Two qubits with XX coupling, and two modes with transverse coupling

With Pauli matrices X, Y, Z and untruncated oscillators a and b, in units of a's quantum,
H = 1.5Z₁ + 3Z₂ + X₁X₂ + a†a + 2b†b + 0.6(X₁ + X₂)(a + a†) + 0.3X₁(b + b†).
Bound the ground energy E from below, by sums of squares and by constraints on the ground state's moments.

Bounds are rounded outwards (lower ones down, upper ones up). Gaps and percentages come from the printed numbers, unless stated otherwise.

H is real and commutes with Z₁Z₂(−1)^(a†a + b†b). A Ritz state with up to 8 quanta gives E ≤ −4.73481946, which is S ≈ 0.125 below the uncoupled level at −4.610. Dropping the squares A†A with A = 0.6(X₁ + X₂) + a and 2A†A with A = 0.15X₁ + b leaves −0.765 + 1.5Z₁ + 3Z₂ + 0.28X₁X₂, so E ≥ −5.2738, a gap of 4.3 S.

Any other squares A†A may be dropped too, if what remains acts on the qubits alone. Letting A combine a, a†, b, b† and qubit operators of the same symmetry gives −4.7364, closing 99.7% of that gap. No single further pair of terms, a Pauli operator times a lowering and a raising operator, gains much.

Pruned and rounded, such a certificate is H = R + Σ Qᵢⱼvᵢ†vⱼ, with Q positive semidefinite and given by its lower triangle:
v = (X₁, iY₁, X₂, iY₂, a, a†, b, b†),
Q = [0.91; −0.75, 0.71; 0.5, −0.15, 1.59; −0.32, 0, −1.5, 1.46; 0.37, −0.18, 0.34, −0.22, 0.9; 0.23, −0.18, 0.26, −0.22, 0, 0.1; 0.21, −0.08, 0, 0.01, −0.02, −0.01, 1.98; 0.09, −0.08, 0, 0.01, 0.01, 0.02, 0, 0.02].
Expanding reproduces H's terms with oscillators, for example:
X₁a: 0.37 + 0.23 = 0.6
X₂a: 0.34 + 0.26 = 0.6
X₁b: 0.21 + 0.09 = 0.3
a†a: 0.9 + 0.1 = 1
b†b: 1.98 + 0.02 = 2
iY₁a: 0.18 − 0.18 = 0
iY₂a: 0.22 − 0.22 = 0
iY₁b: 0.08 − 0.08 = 0
iY₂b: −0.01 + 0.01 = 0
ab: 0.01 − 0.01 = 0
What remains is R = −4.79, so E ≥ −4.79. This short version closes 90% of the first gap.

Allowing every A that is linear in the oscillators is the same as minimizing ⟨H⟩ over moments of degree 2 with all ⟨A†A⟩ ≥ 0, and gives −4.7348224. An eigenstate also has ⟨[H, O]⟩ = 0, which that optimum violates. For example, with shares from unrounded bounds:
[H, X₁X₂b²] = −0.6X₂b − 4X₁X₂b² + 6iX₁Y₂b² + 3iY₁X₂b² has the mean 8.6e-4. Imposed alone, it closes under 1% of what is left.
A ground state has ⟨O†[H, O]⟩ ≥ 0 as well, since O cannot lower its energy. The cases that limit the fourth moments are
O = a²: ⟨1.2(X₁a†²a + X₂a†²a) + 2a†²a²⟩ ≤ 0.
O = ab: ⟨0.3X₁a†b†a + 0.6(X₁a†b†b + X₂a†b†b) + 3a†b†ab⟩ ≤ 0.
O = b²: ⟨0.6X₁b†²b + 4b†²b²⟩ ≤ 0.

In the table O runs over the products whose commutator fits the degree, and ⟨Oᵢ†[H, Oⱼ]⟩ is a positive matrix. A row keeps the bound from a subset of its constraints if that came out higher.
constraints | moments | lower bound | gap/S | time
degree 2: squares | 65 | −4.7348224 | 2.4e-5 | 20 ms
and [H, O] | 65 | −4.7348206 | 9.1e-6 | 30 ms
and O†[H, O] | 65 | −4.73482041 | 7.6e-6 | 70 ms
degree 4: squares alone | 291 | −4.7348224 | 2.4e-5 | 0.2 s
and O†[H, O] for O = a², ab, b² | 291 | −4.73481960 | 1.1e-6 | 0.2 s
and [H, O] | 291 | −4.73481953 | 5.6e-7 | 0.3 s
and O†[H, O] | 291 | −4.73481953* | 5.6e-7 | 0.7 s
*Proved, but the solver was too inaccurate to tell whether these constraints give more.
Squares of degree 4 alone gain nothing, as their quartic terms cannot cancel. The solver's residuals are bounded with the ground state's ‖aᵏψ‖ ≤ 1.2ᵏ and ‖bᵏψ‖ ≤ 0.15ᵏ, which follow from taking those powers for O. Maximizing ⟨H⟩ under the last row's constraints gives E ≤ −4.7348193 with no trial state.

With ⟨H⟩ held below the Ritz bound, the sixth row encloses these moments of the equal mixture of ground states:
moment | first row's optimum (uncertified) | proved
⟨Z₁⟩ | −0.940 | [−0.9404, −0.9403]
⟨Z₂⟩ | −0.973 | [−0.9731, −0.9730]
⟨X₁X₂⟩ | −0.165 | [−0.1647, −0.1646]
⟨X₁a⟩ | −0.142 | [−0.1418, −0.1417]
⟨X₂a⟩ | −0.065 | [−0.0647, −0.0646]
⟨X₁b⟩ | −0.065 | [−0.0655, −0.0654]
⟨a²⟩ | 0.124 | [0.1238, 0.1239]
⟨a†a⟩ | 0.037 | [0.0374, 0.0375]
⟨b†b⟩ | 0.005 | [0.0045, 0.0046]